Delsarte–Yudin and Cohn–Woo three-point bounds for 28 axes on ℝP³ with the Coulomb repulsion 1/r

N = 28 undirected axes in ℝ⁴ act as classical particles. Two at an angle θ have the distance r = sin θ. (As unit quaternions they are orientations of a rigid body, and θ is half the rotation angle.) The energy E sums 1/r over all 378 pairs, and E₀ is its minimum.

Bounds are rounded outwards (lower ones down, upper ones up). The percentages that pairs and triples leave or close come from the printed bounds, and shares of the slack are rounded so that they add up.

With t = cos²θ, a pair has f(t) = 1/(1 − t)^(1/2). The zonal polynomials of ℝP³ are P₁ = (4t − 1)/3, P₂ = (16t² − 12t + 1)/5, P₃ = (64t³ − 80t² + 24t − 1)/7, P₄ = (256t⁴ − 448t³ + 240t² − 40t + 1)/9, … By the addition theorem, each structure factor S_k = 1 + (1/14) Σ_pairs P_k(t) is a sum of squares. For h = Σ c_k P_k,
E = 392 c₀ − 14 h(1) + Σ_pairs (f − h) + 14 Σ_(k≥1) c_k S_k,
so E₀ ≥ 392 c₀ − 14 h(1) if h ≤ f and c₁, c₂, … ≥ 0.

Where should h touch f? The uniform moments are ⟨t^j⟩ = 1/4, 1/8, 5/64, 7/128, … If S₁ to S_m vanished, a particle's 27 partners would have Σ t^j = 28⟨t^j⟩ − 1 = 6, 5/2, 19/16, 17/32, … up to j = m. Rule m, the Gauss or Radau quadrature for these sums, puts w partners at each root t of a polynomial. As f's derivatives are nonnegative, its Hermite interpolant there is an h ≤ f. Each has c_k ≥ 0, and proves E₀ ≥ 14 Σ w f. The last column is the rule's own 1 + Σ w P_(m+1)(t), which no real configuration can make negative. All entries are calculated from the unrounded t and w.
m | polynomial | t (w) | f(t) | lower bound | S_(m+1)
1 | 9t − 2 | 2/9 (27) | 1.134 | 428.6 | −3.7
2 | t(12t − 5) | 0 (12.6), 5/12 (14.4) | 1.000, 1.309 | 440.35 | −1.3
3 | 72t² − 39t + 2 | 0.057 (16.57), 0.484 (10.43) | 1.030, 1.393 | 442.250 | 1.2
At m = 4, the rule has a root outside (0, 1). Rule 3 has S₅ = 3.1, S₆ = −1.2, S₇ = 1.5, S₈ = 1.2, S₉ = 1.5. Imposing S_k ≥ 0 up to k = 16 gives 442.347.

For an explicit h of degree 3, round the nodes to 0.05, 0.05, 0.5, 0.5 (doubled where h is tangent). Calculated unrounded and shown to 5 decimals, f's divided differences are
order 0: 1.02598, 1.02598, 1.41421, 1.41421
order 1: 0.53999, 0.86274, 1.41421
order 2: 0.71724, 1.22549
order 3: 1.12944
h = 1.02598 + 0.53999(t − 0.05) + 0.71724(t − 0.05)² + 1.12944(t − 0.05)²(t − 0.5)
= 0.99936 + 0.52756t + 0.03957t² + 1.12944t³
= 1.22443 + 0.89441 P₁ + 0.45355 P₂ + 0.12353 P₃.
Here f − h = (t − 0.05)²(t − 0.5)² f⁽⁴⁾(ξ)/24 ≥ 0, h(1) = 2.6959 and E₀ ≥ 442.23.

Could real particles follow rule 3? Call its shells A, B. The polynomials ℓ_a = Σ ℓ_ak P_k that are 1 on shell a and 0 on the others are 0.5488 − 1.7566 P₁, 0.4512 + 1.7566 P₁. Sums of their products would be uniform averages, so a pair in shell c, at t, would carry 28 Σ ℓ_ak ℓ_bk P_k(t)/n_k − ℓ_a(1)δ_bc − ℓ_b(1)δ_ac triangles with the other sides a and b, where n_k = 1, 9 counts harmonics. The table uses the unrounded t and ℓ.
ab on c | Gram determinant (best signs) | count
AA on A | 0.855 | 8.383
AB on A | 0.481 | 7.191
BB on A | 0.206 | 3.235
AA on B | 0.481 | 11.432
AB on B | 0.206 | 5.142
BB on B | 0.221 | 4.284
The counts aren't all integers.

For three distinct particles x, y, z let u = x·y, v = x·z, p = y·z − uv and q = (1 − u²)(1 − v²). The zonal polynomials of the azimuths about x become Q₀ = 1, Q₁ = p, Q₂ = (3p² − q)/2, Q₃ = (5p³ − 3pq)/2, Q₄ = (35p⁴ − 30p²q + 3q²)/8, Q₅ = (63p⁵ − 70p³q + 15pq²)/8, … Averaged over triples, for i, j of the parity of k, M_k[i, j] = 26⟨u^i v^j Q_k⟩ + ⟨u^(i+j) (1 − u²)^k⟩ is positive semidefinite, by the same addition theorem, and the Gram determinant requires q ≥ p². A semidefinite program adds this up to total degree D, and interval arithmetic verifies its bound.
D | moments | nearest shells t (w) with w > 0.06, uncertified | lower bound | seconds
12 | 33 | 0 (5.1), 0.1 (12), 0.49 (9.9) | no gain | 0.3
16 | 63 | 0 (4.7), 0.08 (10.7), 0.18 (1.8), 0.49 (9.4), 0.55 (0.4) | 442.372 | 0.5
20 | 107 | 0.0004 (3.6), 0.04 (7.2), 0.15 (6.6), 0.37 (1), 0.51 (8.7) | 442.459 | 5.0
24 | 168 | …, 0.03 (7.4), 0.13 (5.6), 0.22 (2.2), 0.49 (5.2), 0.52 (3.9) | 442.470 | 16

The best of 1000 numerical descents has, numerically, 28 inequivalent sites, with t from 1×10⁻⁵ to 0.632. Its verified energy gives 442.470 ≤ E₀ ≤ 442.661. Random positions average 481.28, so the correlation energy (the amount that the upper bound saves) is 38.62. Pairs alone leave 0.81% of the correlation energy. Triples close 0% of that at D = 12, 8.0% at D = 16, 35.7% at D = 20 and 39.2% at D = 24, leaving 0.49%.

At D = 20 the gain over pairs (uncertified) falls to 90% without M₀, 48% without M₁, 43% without M₂, 20% without M₃, 59% without M₄ and 64% without M₅. It stays above 95% without q ≥ p². These tests don't cover the other constraints. At D = 24, S₁ to S₇ are 0, 0.0012, 0.0086, 1.5, 2.1, 0.33, 0.33 in the relaxed optimum (where 0 means under 10⁻⁴) and 0.00011, 0.0039, 0.014, 1.7, 1.7, 0.45, 0.66 in the trial. On the trial, the certificate's slack comes from M₆ (28%), M₄ (17%), M₅ (16%), M₃ (15%), penalized triangles (11%), M₂ (8%) and smaller terms (5%). No pair's slack can exceed the gap, so interval bounds on it show that a ground state has every r ≥ 0.24.